LiHe⁴⁺ at a bond length of 2.5: a moment bootstrap for the energy, and which identities to add

An electron moves around two fixed nuclei on the z axis: A, of charge 3, at z = −1.25, and B, of charge 2, at z = 1.25. Its distances are a from A and b from B. E is the ground-state energy. In atomic units, without the constant Coulomb energy between A and B,
  H = −∇²/2 + V, with V = −3/a − 2/b.
A large variational calculation gives E ≈ −5.30329 (computed), and the continuum starts at 0. The task is to prove a lower bound without a basis set.

The configurations are |a − b| ≤ 2.5 ≤ a + b. Let c = (a² + b² − 6.25)/(2ab), the cosine of the angle between the directions to A and B. The lowest state is unique and has no nodes, so it is a function of a and b. With Δ = ∇²,
  |∇a|² = 1, |∇b|² = 1, ∇a·∇b = c, Δa = 2/a, Δb = 2/b.

Let ψ be the lowest state, ⟨X⟩ the mean of X with weight |ψ|², and g = ∇ ln ψ. For any function f, ⟨f(H − E)⟩ = 0, which after integrating by parts reads
  ⟨f|g|²/2 + f(V − E) − Δf/4⟩ = 0.
For any vector field Y, integrating by parts gives
  ⟨Y·g + div Y/2⟩ = 0,
where div(h∇v) = ∇h·∇v + hΔv. Here Y and ∇f must stay bounded near the charges, have no jumps, and grow at most like a power, so that no boundary term is left. The bootstrap keeps a few of these identities, forgets that they come from a wave function, and allows any probability distribution of the configuration and of g that satisfies them. The bound is the lowest energy of any allowed distribution. An identity that this distribution already satisfies can't improve it alone. One that it violates may not either, if other distributions tie with it. To prove a bound, add the identities with multipliers, so that f and Y become sums. Completing the square in g gives
  ⟨f(V − E) − Δf/4 + div Y/2 − |Y|²/(2f)⟩ ≤ 0, provided that f ≥ 0.
So if the function in these brackets is nowhere negative with E₀ in place of E, then (E − E₀)⟨f⟩ ≥ 0, and E ≥ E₀. “Proved” means that this was verified rigorously for all configurations by Bernstein subdivision. Proved bounds are rounded down, and the gaps and their percentages come from the bounds and E as printed. Limits are for ε → 0⁺, and a vanishing probability can still add to a mean that is large there. The distributions are rounded, so they meet even the kept identities only to within about 3% of their terms.

Each round scans a list of 17 simple identities for single additions, taking each f with its matching Y. It also looks for groups, by adding all the identities up to some degree and, if they gain, dropping the least useful in turn. It sets aside additions that gain too little, are numerically doubtful, or would bring more than 6 new identities or 17 in all. Of the rest it keeps the one with the largest estimate of ln(old gap/new gap)/(n + 1), even if another has a better bound. Here n is the number of identities added, and the gap is to the computed E. Any other additions shown are picked afterwards, and only if their bounds are worse and don't nearly tie. The tests on the distributions also come afterwards, and play no part in the choice.

Start with (1), (2) and (3):
  (1) f = 1: ⟨|g|²⟩/2 − 3⟨1/a⟩ − 2⟨1/b⟩ − E = 0.
  (2) Y = ∇a: ⟨∇a·g⟩ + ⟨1/a⟩ = 0.
  (3) Y = ∇b: ⟨∇b·g⟩ + ⟨1/b⟩ = 0.
With f = 1 and Y = 3∇a + 2∇b, E ≥ −12.5 is proved, which leaves a gap of 7.2 to the computed E.
The allowed distribution with the lowest energy is about this one (computed), which no wave function has:
  probability 1 at a = 0.5, b = 3 (on the axis, on the side of A), with g = −3∇a − 2∇b
  probability 4.7ε at a = 2.5 + ε, b = ε (at B), with g = −3∇a − 2∇b
  probability 3ε at a = ε, b = 2.5 + ε (at A), with g = −3∇a − 2∇b

Round 1. Some of the candidate identities, tested on this distribution with E = −12.5:
  (4) f = a³: ⟨a³|g|²⟩/2 − 3⟨a⟩ − 2⟨a³/b⟩ − 3⟨a²⟩ − E⟨a³⟩ = 0.
    Here the left side is 2 − 2 − 147 − 0.8 + 2 ≈ −146.
  (5) Y = a³∇a: ⟨a³∇a·g⟩ + 5⟨a²⟩/2 = 0.
    Here the left side is −0.625 + 0.625 ≈ 0.000.
  (6) Y = a³∇b: ⟨a³∇b·g⟩ + ⟨a³/b⟩ + 3⟨a²c⟩/2 = 0.
    Here the left side is −0.6 + 73.5 + 0.4 ≈ 73.3.
  (7) f = b: ⟨b|g|²⟩/2 − ⟨1/b⟩/2 − 2 − 3⟨b/a⟩ − E⟨b⟩ = 0.
    Here the left side is 37.5 − 2.5 − 2.0 − 40.5 + 37.5 ≈ 30.0.
  (8) Y = b∇a: ⟨b∇a·g⟩ + ⟨b/a⟩ + ⟨c⟩/2 = 0.
    Here the left side is −15.0 + 13.5 + 0.5 ≈ −1.0.
  (9) Y = b∇b: ⟨b∇b·g⟩ + 3/2 = 0.
    Here the left side is −15.0 + 1.5 ≈ −13.5.
  (10) f = a: ⟨a|g|²⟩/2 − ⟨1/a⟩/2 − 3 − 2⟨a/b⟩ − E⟨a⟩ = 0.
    Here the left side is 6.3 − 2.5 − 3.0 − 23.8 + 6.3 ≈ −16.7.
  (11) Y = a∇a: ⟨a∇a·g⟩ + 3/2 = 0.
    Here the left side is −2.50 + 1.50 ≈ −1.00.
  (12) Y = a∇b: ⟨a∇b·g⟩ + ⟨a/b⟩ + ⟨c⟩/2 = 0.
    Here the left side is −2.5 + 11.9 + 0.5 ≈ 9.9.
Adding identities to those kept so far would give (computed):
  (4), (5) and (6): E ≥ −5.39
  (7), (8) and (9): E ≥ −5.53
  (10), (11) and (12): E ≥ −5.87
Keep (4), (5) and (6). Leaving one of them out would give, for example (computed):
  (4) and (5) alone: no gain (meaning under about 1% of what is left to gain)
With f = 1 + 0.0276a³ and Y = (3.01 − 0.11a³)∇a + (0.056 + 0.18a³)∇b, E ≥ −5.396 is proved, which leaves a gap of 0.093.

Round 2. Some of the candidate identities:
  (13) Y = b²∇b: ⟨b²∇b·g⟩ + 2⟨b⟩ = 0.
Adding identities to those kept so far would give (computed):
  (9): E ≥ −5.372
  (13): E ≥ −5.373
  (7) and (12): E ≥ −5.330
  (10), (11) and (12): E ≥ −5.350
Keep (7) and (12). Leaving one of them out would give, for example (computed):
  (7) alone: E ≥ −5.374
  (12) alone: E ≥ −5.363
With f = 1 + 0.06b + 0.0122a³ and Y = (3.4501 − 0.105a³)∇a + (−0.005 + 0.28a + 0.11a³)∇b, E ≥ −5.331 is proved, which leaves a gap of 0.028.
The allowed distribution with the lowest energy is about this one (computed), which no wave function has:
  probability 0.8415 at a = 0.68, b = 2.58 (on the side of A), with g = −2.95∇a − 0.19∇b
  probability 0.14 at a = 0.5, b = 2 (between A and B, on the side of A), with g = −3.06∇a − 0.13∇b
  probability 0.015 at a = 0.01, b = 2.51 (on the axis, on the side of A), with g = −3∇a + 0.0019∇b
  probability 0.003 at a = 4, b = 3 (on the side of B), with g = 1.67∇a − 4.16∇b
  probability 0.0005 at a = 2.52, b = 0.02 (on the axis, on the side of B), with g = −1.48∇a − 2.06∇b

Round 3. Some of the candidate identities, tested on this distribution with E = −5.331:
  (8) as above.
    Here the left side is −7.45 + 7.52 + 0.04 ≈ 0.11.
  (11) as above.
    Here the left side is −1.94 + 1.50 ≈ −0.44.
  (10) as above.
    Here the left side is 2.94 − 1.51 − 3.00 − 0.65 + 3.50 ≈ 1.28.
Adding identities to those kept so far would give (computed):
  (8) and (11): E ≥ −5.3173
  (8): E ≥ −5.3244
  (10) and (11): E ≥ −5.3225
  (11): E ≥ −5.3252
Keep (8) and (11). With f = 1 + 0.326b + 0.004a³ and Y = (3.196 − 0.03a + 0.9b − 0.106a³)∇a + (0.17 + 0.27a + 0.094a³)∇b, E ≥ −5.3178 is proved, which leaves a gap of 0.015.

Round 4. Some of the candidate identities:
  (14) Y = b²∇a: ⟨b²∇a·g⟩ + ⟨b²/a⟩ + ⟨bc⟩ = 0.
  (15) f = ab: ⟨ab|g|²⟩/2 − ⟨a/b⟩/2 − ⟨b/a⟩/2 − 2⟨a⟩ − 3⟨b⟩ − ⟨c⟩/2 − E⟨ab⟩ = 0.
  (16) Y = ab∇a: ⟨ab∇a·g⟩ + 3⟨b⟩/2 + ⟨ac⟩/2 = 0.
  (17) Y = ab∇b: ⟨ab∇b·g⟩ + 3⟨a⟩/2 + ⟨bc⟩/2 = 0.
Adding identities to those kept so far would give (computed):
  (14): E ≥ −5.3168
  (9), (10), (15) and (16): E ≥ −5.3124
  (15), (16) and (17): E ≥ −5.3164
  (9): no gain
  (10): E ≥ −5.3157
Keep (9), (10), (15) and (16). Leaving one of them out would give, for example (computed):
  (9), (10) and (15) alone: E ≥ −5.3141
  (9), (10) and (16) alone: E ≥ −5.3146
With f = 1 − 0.2a + 0.0573b + 0.07ab + 0.0022a³ and Y = (2.91786 − 0.593a + 0.2b + 0.2ab − 0.06a³)∇a + (0.0691 + 0.16a − 0.009b + 0.053a³)∇b, E ≥ −5.3127 is proved, which leaves a gap of 0.0094.
One more round was tried, but did not end in a better proved bound.

With 14 identities, the gap is 0.13% of the first one, and 0.18% of the binding energy.